At which order in the interaction does each density-matrix bound fail? Chlorotrifluoromethane (CClF₃), (6e, 6o)

The model geometry is C3v, with these bond lengths in Å: each C–F 1.32; C–Cl 1.77. Angle: F1–C–F2 108°. H is the Coulomb Hamiltonian of 6 electrons in the 6 active orbitals of a ¹A′ CASSCF/def2-SVP solution, with 22 inner orbitals (15 a′, 7 a″) kept full. The orbitals listed are the canonical Hartree–Fock orbitals of this H. This finite model is defined by its integrals in double precision, and its lower bounds say nothing about the continuum.

Orbitals (Cs labels; main atomic weights):
1 (a′): σ(C–F); F 2p 68%, C 2s 21%
2 (a′): σ(C–F1); F1 2p 47%, C 2p 25%
3 (a″): σ(C–F2, C–F3); F2/F3 2p 71%, C 2p 25%
4 (a′): σ*(C–F); C 2s 46%, F 2p 26%
5 (a′): σ*(C–F1); C 2p 52%, F1 2p 13%, non-valence 16%
6 (a″): σ*(C–F2, C–F3); C 2p 52%, F2/F3 2p 21%, non-valence 16%

The determinant Φ with occupations |222000⟩ lies at −795.2640 hartree. E is H's lowest singlet eigenvalue, in millihartree (mEh) from there, and −E will be called the correlation energy. Now let F be Φ's Fock operator and H(λ) = F + λ(H − F), with integrals again in double precision. E(λ) is its lowest singlet eigenvalue minus ⟨Φ|H(λ)|Φ⟩. How do the lower bounds on E(λ)/λ² depend on λ?

Energy bounds are rounded outwards (lower ones down, upper ones up). The gaps and percentages that follow come from the printed numbers, and are rounded up where marked ≤.

⟨H⟩ is linear in the one- and two-electron density matrices (the moments), so its minimum under conditions that every state obeys is a lower bound, here certified in interval arithmetic. The minimizing moments are called the optimum. With annihilators a, occupations n = a†a and their total N, ⟨B†B⟩ ≥ 0 for any linear combination B of monomials aa (D), a†a† (Q) or a†a (G). For aaa (T1) or a†aa (T2), the three-electron terms cancel in ⟨B†B + BB†⟩ ≥ 0. The moments are spin-invariant, and obey the sum rules ⟨X(N − 6)⟩ = ⟨XS_z⟩ = 0 for X = 1 or a†a.

The orbital energies are −1132, −941, −941, 633, 760, 760 mEh. As λ → 0, E/λ² tends to the MP2 energy. In it, moving electrons i,j → a,b gives −c(x² + y² − xy)/Δ, with the repulsion integrals x = (i,a|j,b) and y = (i,b|j,a), the rise Δ in orbital energies, and c = 1, 2 or 4 orderings of the indices. The largest terms are:
1,2 → 4,5: (1,4|2,5) = −96 and (1,5|2,4) = −69, so −4×(96² + 69² − 96×69)/3466 = −8.5
1,3 → 4,6: (1,4|3,6) = −96 and (1,6|3,4) = −69, so −4×(96² + 69² − 96×69)/3466 = −8.5
2,2 → 5,5: (2,5|2,5) = 136, so −136²/3402 = −5.4
3,3 → 6,6: (3,6|3,6) = 136, so −136²/3402 = −5.4
2,3 → 5,6: (2,5|3,6) = 63 and (2,6|3,5) = 36, so −4×(63² + 36² − 63×36)/3402 = −3.5
1,1 → 4,4: (1,4|1,4) = 109, so −109²/3530 = −3.4
2,3 → 4,6: (2,4|3,6) = −48 and (2,6|3,4) = −48, so −4×(48² + 48² − 48×48)/3275 = −2.8
From unrounded integrals, all terms add up to −50.71 (uncertified).

Bounds on E/λ², from above by the numerically exact full-CI state Ψ, with each gap as a share of that correlation energy. Pauli caps each spin orbital at one electron, and – was not solved.
λ | weight of Φ | upper | D+Pauli | DQ | DG | DQG | DQG+T1 | DQG+T1+T2
1/32 | 0.99999 | −51.1757 | −46596 (90951%) | −149.0 (191%) | −53.037 (3.6%) | −52.375 (2.3%) | −51.2845 (0.21%) | –
1/16 | 0.99994 | −51.6513 | −23407 (45217%) | −149.3 (189%) | −53.524 (3.6%) | −52.863 (2.3%) | −51.7579 (0.21%) | –
1/8 | 0.9998 | −52.6307 | −11812 (22343%) | −150.0 (185%) | −54.531 (3.6%) | −53.869 (2.4%) | −52.7333 (0.19%) | −52.6308 (≤ 0.00020%)
1/4 | 0.9989 | −54.7098 | −6012 (10889%) | −151.3 (177%) | −56.678 (3.6%) | −56.007 (2.4%) | −54.8064 (0.18%) | −54.7102 (0.00073%)
1/2 | 0.9949 | −59.4203 | −3110 (5134%) | −154.4 (160%) | −61.56 (3.6%) | −60.860 (2.4%) | −59.5274 (0.18%) | −59.4224 (0.0035%)
1 | 0.970 | −71.8028 | −1657 (2208%) | −163.1 (127%) | −74.46 (3.7%) | −73.690 (2.6%) | −72.074 (0.38%) | −71.8182 (0.021%)
2 | 0.720 | −118.922 | −931 (683%) | −484 (307%) | −124.65 (4.8%) | −123.66 (4.0%) | −120.909 (1.7%) | −119.339 (0.35%)
−1/2 | 0.9972 | −44.2968 | −3421 (7623%) | −144.4 (226%) | −46.094 (4.1%) | −45.361 (2.4%) | −44.4542 (0.36%) | −44.2973 (0.0011%)
−1 | 0.991 | −39.3951 | −1872 (4652%) | −146.3 (271%) | −41.164 (4.5%) | −40.430 (2.6%) | −39.609 (0.54%) | −39.3970 (0.0048%)
seconds at λ = 1 | – | – | 0.03 | 0.04 | 0.08 | 0.1 | 0.2 | 0.7

If a gap in E goes as λᵖ, then doubling λ multiplies the gap in E/λ² by 2ᵖ⁻².
conditions | λ | p
D+Pauli | 1/32 to 1/16 | 2 + log₂(23355.3487/46544.8243) = 1.0
DQ | 1/32 to 1/16 | 2 + log₂(97.6487/97.8243) = 2.0
DG | 1/32 to 1/16 | 2 + log₂(1.8727/1.8613) = 2.0
DQG | 1/32 to 1/16 | 2 + log₂(1.2117/1.1993) = 2.0
DQG+T1 | 1/32 to 1/16 | 2 + log₂(0.1066/0.1088) = 2.0
DQG+T1+T2 | 1/2 to 1 | 2 + log₂(0.0154/0.0021) = 4.9
To judge by these couplings: D+Pauli fails already at first order; DQ, DG, DQG and DQG+T1 get the second-order (MP2) term wrong; DQG+T1+T2 has an error that falls much faster than λ².

An eigenvalue is the least value of a condition's mean square over B with coefficients of norm 1. These are uncertified, like the moments below (– if above −10⁻⁵).
λ | 1/8 | 1/4 | 1/2 | 1 | 2 | −1/2 | −1
G at the DQ optimum | −0.0047 | −0.019 | −0.076 | −0.30 | −2.0 | −0.064 | −0.18
T1 at the DQG optimum | −0.00001 | −0.00006 | −0.00026 | −0.0016 | −0.027 | −0.00021 | −0.00085
T2 at the DQG optimum | −0.00002 | −0.00010 | −0.00049 | −0.0029 | −0.037 | −0.00029 | −0.0011

At λ = 1/4, the DQ optimum violates G, for example on orbitals 4 [σ*(C–F)] and 5 [σ*(C–F1)]. Take B₁ = a†₄↑a₅↓ and B₂ = a†₅↑a₄↓.
rounded mean of | Ψ | DQ
B₁†B₁ = (1−n₄↑)n₅↓ = n₅↓ − n₄↑n₅↓ | 0.0002 | −0.0001
B₂†B₂ = n₄↓(1−n₅↑) = n₄↓ − n₄↓n₅↑ | 0.0003 | −0.0001
B₁†B₂ = a†₅↓a₄↑a†₅↑a₄↓ = −a†₅↑a†₅↓a₄↓a₄↑ | −0.0001 | −0.0007
The last column's −0.0001 for B₁ is already impossible, and the cross term makes it worse. For B = B₁ + B₂, ⟨B†B⟩ = −0.0001 − 0.0001 − 2×0.0007 = −0.0016, against 0.0003 in Ψ.

At λ = 1/4, the DQG optimum violates T1, for example on orbitals 1 [σ(C–F)], 2 [σ(C–F1)], 4 [σ*(C–F)] and 5 [σ*(C–F1)]. Take B₁ = a₄↑a₂↑a₁↑ and B₂ = a₅↑a₂↑a₁↑ (braces are anticommutators).
rounded mean of | Ψ | DQG
{B₁†, B₁} = n₁↑n₂↑n₄↑ + (1−n₁↑)(1−n₂↑)(1−n₄↑) = 1 − n₁↑ − n₂↑ − n₄↑ + n₁↑n₂↑ + n₁↑n₄↑ + n₂↑n₄↑ | 0.000120 | 0.000107
{B₂†, B₂} = n₁↑n₂↑n₅↑ + (1−n₁↑)(1−n₂↑)(1−n₅↑) | 0.000040 | 0.000021
{B₁†, B₂} = [n₁↑n₂↑ − (1−n₁↑)(1−n₂↑)]a†₄↑a₅↑ = −(1 − n₁↑ − n₂↑)a†₄↑a₅↑ | −0.000069 | −0.000058
In the last column the cross term's size exceeds the Cauchy–Schwarz limit √(0.000107×0.000021) = 0.000047. For B = B₁ + 2B₂, ⟨B†B + BB†⟩ = 0.000107 + 4×0.000021 − 4×0.000058 = −0.000041, against 0.000004 in Ψ.

At λ = 1/4, the DQG optimum violates T2, for example on orbitals 1 [σ(C–F)], 2 [σ(C–F1)], 4 [σ*(C–F)], 5 [σ*(C–F1)] and 6 [σ*(C–F2, C–F3)]. Take B₁ = a†₅↓a₆↑a₂↑, B₂ = a†₄↓a₆↑a₂↑, B₃ = a†₆↓a₅↑a₁↑ and B₄ = a†₆↓a₄↑a₂↑, with {B₁†, B₃} = {B₂†, B₃} = 0.
rounded mean of | Ψ | DQG
{B₁†, B₁} = n₂↑(1−n₅↓)n₆↑ + (1−n₂↑)n₅↓(1−n₆↑) = n₅↓ − n₂↑n₅↓ + n₂↑n₆↑ − n₅↓n₆↑ | 0.000414 | 0.000448
{B₂†, B₂} = n₂↑(1−n₄↓)n₆↑ + (1−n₂↑)n₄↓(1−n₆↑) | 0.000311 | 0.000313
{B₃†, B₃} = n₁↑n₅↑(1−n₆↓) + (1−n₁↑)(1−n₅↑)n₆↓ | 0.000303 | 0.000296
{B₄†, B₄} = n₂↑n₄↑(1−n₆↓) + (1−n₂↑)(1−n₄↑)n₆↓ | 0.000240 | 0.000209
{B₁†, B₂} = −[n₂↑n₆↑ − (1−n₂↑)(1−n₆↑)]a†₄↓a₅↓ = (1 − n₂↑ − n₆↑)a†₄↓a₅↓ | 0.000147 | 0.000103
{B₁†, B₄} = −[n₂↑ + (1−n₂↑)]a†₆↑a†₆↓a₅↓a₄↑ = −a†₆↑a†₆↓a₅↓a₄↑ | 0.000066 | 0.000044
{B₂†, B₄} = −[n₂↑ + (1−n₂↑)]a†₆↑a†₆↓a₄↓a₄↑ = −a†₆↑a†₆↓a₄↓a₄↑ | −0.000139 | −0.000170
{B₃†, B₄} = [(1−n₆↓) + n₆↓]a†₁↑a†₅↑a₄↑a₂↑ = a†₁↑a†₅↑a₄↑a₂↑ | 0.000181 | 0.000193
For B = B₁ − 2B₂ + 2B₃ − 3B₄, the last column gives ⟨B†B + BB†⟩ = 0.000448 + 4×0.000313 + 4×0.000296 + 9×0.000209 − 4×0.000103 − 6×0.000044 − 12×0.000170 − 12×0.000193 = −0.000267, against 0.000206 in Ψ.

At λ = 2, the DQ optimum violates G, for example on orbitals 1 [σ(C–F)] and 4 [σ*(C–F)]. For B = a†₁↑a₄↑, B†B = (1−n₁↑)n₄↑ = n₄↑ − n₁↑n₄↑ has the mean 0.051 in Ψ, but −0.500 in that optimum.

At λ = −1, the DG optimum violates Q, for example on orbitals 2 [σ(C–F1)], 3 [σ(C–F2, C–F3)] and 5 [σ*(C–F1)]. Take B₁ = a†₅↑a†₅↓, B₂ = a†₂↑a†₂↓ and B₃ = a†₃↑a†₃↓.
rounded mean of | Ψ | DG
B₁†B₁ = (1−n₅↑)(1−n₅↓) = 1 − n₅↑ − n₅↓ + n₅↑n₅↓ | 0.9958 | 0.9963
B₂†B₂ = (1−n₂↑)(1−n₂↓) = 1 − n₂↑ − n₂↓ + n₂↑n₂↓ | 0.0018 | 0.0017
B₃†B₃ = (1−n₃↑)(1−n₃↓) = 1 − n₃↑ − n₃↓ + n₃↑n₃↓ | 0.0018 | 0.0017
B₁†B₂ = a₅↓a₅↑a†₂↑a†₂↓ = a†₂↑a†₂↓a₅↓a₅↑ | 0.0319 | 0.0352
B₁†B₃ = a₅↓a₅↑a†₃↑a†₃↓ = a†₃↑a†₃↓a₅↓a₅↑ | 0.0091 | 0.0193
B₂†B₃ = a₂↓a₂↑a†₃↑a†₃↓ = a†₃↑a†₃↓a₂↓a₂↑ | 0.0008 | −0.0011
For B = B₁ − 14B₂ − 11B₃, the last column gives ⟨B†B⟩ = 0.9963 + 196×0.0017 + 121×0.0017 − 28×0.0352 − 22×0.0193 − 308×0.0011 = −0.2138, against 0.7194 in Ψ.

The DQ gap is 34 times the DG gap with repulsion (λ = 1), and 60 times it with attraction (λ = −1).